A particle in a polyiamond of 36 triangles

·· ·· ·· ·· ·· ▲A ·· ·· ·· ··
·· ▼B ▲C ▼D ▲E ▼F ▲G ·· ·· ··
▼H ▲I ▼J ▲K ▼L ▲M ▼N ▲O ▼P ··
▲Q ▼R ▲S ▼T ▲U ▼V ▲W ▼X ▲Y ▼Z
▼a ·· ·· ▲b ▼c ▲d ▼e ▲f ▼g ··
·· ·· ·· ▼h ·· ·· ·· ▼i ▲j ··

These equilateral triangles of side 1 are joined along their common edges. Bound the lowest eigenvalue λ₁ of the continuum −∇² with hard walls. How fast do the bounds converge?

Bounds are rounded outwards (lower ones down, upper ones up), and the tabulated levels μ are rounded down. Gaps and errors come from the printed numbers.

The area is 9√3, so Faber–Krahn gives λ₁ ≥ 1.165. Along the three lattice directions, chord lengths ℓ are at most (5, 5, 4) in L, M and V; (5, 4, 4) in J, K, N, T and U; (5, 5, 3) in W. Each chord costs at least π²/ℓ², |∇ψ|² is 2/3 of the three squared derivatives' sum, and no triangle, listed or not, has a smaller Σ1/ℓ² than the first, so λ₁ ≥ (2π²/3)(1/25 + 1/25 + 1/16) ≥ 0.9376.

Crouzeix–Raviart functions are linear on each triangle and match only at edge midpoints. Their lowest level μ obeys μu = 16u − 4s, where s sums u over the other edges of an edge's two triangles. By Collatz–Wielandt, the largest s/u for any positive u on the 42 inner edges bounds μ from below:

edge | u | s | s/u ≤
AF | 21 | 45 + 31 = 76 | 3.620
BC | 20 | 29 + 44 = 73 | 3.650
CD | 29 | 20 + 44 + 40 = 104 | 3.587
CJ | 44 | 20 + 29 + 45 + 67 = 161 | 3.660
DE | 40 | 29 + 45 + 70 = 144 | 3.600
EF | 45 | 21 + 40 + 70 + 31 = 162 | 3.600
EL | 70 | 40 + 45 + 82 + 89 = 256 | 3.658
FG | 31 | 21 + 45 + 47 = 113 | 3.646
GN | 47 | 31 + 79 + 59 = 169 | 3.596
HI | 21 | 45 + 30 = 75 | 3.572
IJ | 45 | 44 + 21 + 30 + 67 = 162 | 3.600
IR | 30 | 21 + 45 + 17 + 26 = 109 | 3.634
JK | 67 | 44 + 45 + 82 + 74 = 245 | 3.657
KL | 82 | 70 + 67 + 74 + 89 = 300 | 3.659
KT | 74 | 67 + 82 + 48 + 74 = 271 | 3.663
LM | 89 | 70 + 82 + 79 + 94 = 325 | 3.652
MN | 79 | 47 + 89 + 94 + 59 = 289 | 3.659
MV | 94 | 89 + 79 + 87 + 87 = 342 | 3.639
NO | 59 | 47 + 79 + 32 + 57 = 215 | 3.645
OP | 32 | 59 + 57 = 116 | 3.625
OX | 57 | 59 + 32 + 70 + 47 = 208 | 3.650
QR | 17 | 30 + 5 + 26 = 61 | 3.589
Qa | 5 | 17 | 3.400
RS | 26 | 30 + 17 + 48 = 95 | 3.654
ST | 48 | 74 + 26 + 74 = 174 | 3.625
TU | 74 | 74 + 48 + 87 + 62 = 271 | 3.663
UV | 87 | 94 + 74 + 62 + 87 = 317 | 3.644
Uc | 62 | 74 + 87 + 29 + 36 = 226 | 3.646
VW | 87 | 94 + 87 + 70 + 65 = 316 | 3.633
WX | 70 | 57 + 87 + 65 + 47 = 256 | 3.658
We | 65 | 87 + 70 + 39 + 40 = 236 | 3.631
XY | 47 | 57 + 70 + 20 + 25 = 172 | 3.660
YZ | 20 | 47 + 25 = 72 | 3.600
Yg | 25 | 47 + 20 + 23 = 90 | 3.600
bc | 29 | 62 + 8 + 36 = 106 | 3.656
bh | 8 | 29 | 3.625
cd | 36 | 62 + 29 + 39 = 130 | 3.612
de | 39 | 65 + 36 + 40 = 141 | 3.616
ef | 40 | 65 + 39 + 23 + 19 = 146 | 3.650
fg | 23 | 25 + 40 + 19 = 84 | 3.653
fi | 19 | 40 + 23 + 6 = 69 | 3.632
ij | 6 | 19 | 3.167

So μ ≥ 16 − 4×271/74 = 50/37, from KT and TU. Liu's bound 1/λ₁ ≤ 1/μ + (0.1893h)² allows for what such functions miss on triangles of side h. With h = 1 it gives λ₁ ≥ 1.288. From above, take a continuous piecewise linear ψ with these values on the lattice with h = 1/2, where dots lie on the wall:

                         ·
                       ·   ·
     ·   ·   ·   ·   ·   3   ·
       ·   3   6   8   9   6   ·
 ·   ·   ·   8  13  15  14   9   ·   ·   ·
   ·   2   7  13  18  19  17  10   4   ·
     ·   5  10  15  19  20  16  10   ·   ·   ·
   ·   2   5   8  13  17  18  14   7   2   ·
 ·   0   ·   ·   ·  10  13  13   9   4   ·
   ·   ·       ·   3   6   7   7   4   ·
     ·       ·   1   ·   ·   ·   2   ·
               ·   ·           ·   0   ·
                 ·               ·   ·   ·

With Σψ² = 5572 and Σψψ′ = 14857 over neighbouring pairs, λ₁ ≤ 32(16716 − 14857)/(16716 + 14857) ≤ 1.885. On finer meshes, the same two methods give:

h | edges | μ | lower | upper | gap/upper | time
1/2 | 192 | 1.60117 | 1.5785 | 1.8729 | 16% | 20 ms
1/4 | 816 | 1.67057 | 1.6643 | 1.7716 | 6.1% | 30 ms
1/8 | 3360 | 1.698008 | 1.69639 | 1.73732 | 2.4% | 80 ms
1/16 | 13632 | 1.70898 | 1.70857 | 1.72476 | 0.94% | 1.0 s (also bounding λ₂ to λ₅)

Given λ₂ ≥ 3.35 from the last mesh, Lehmann–Goerisch with 3817 quartic functions narrows this to 1.716574 ≤ λ₁ ≤ 1.716648.

Against λ₁ ≈ 1.71661, halving h divides the lower bound's error by 2.64, 2.59 and 2.51 in turn, and the upper bound's by 2.84, 2.66 and 2.54. The widest corners are 300°, where ψ grows as r^(3/5), so the factor should tend to 2^(6/5) = 2.30 rather than 4.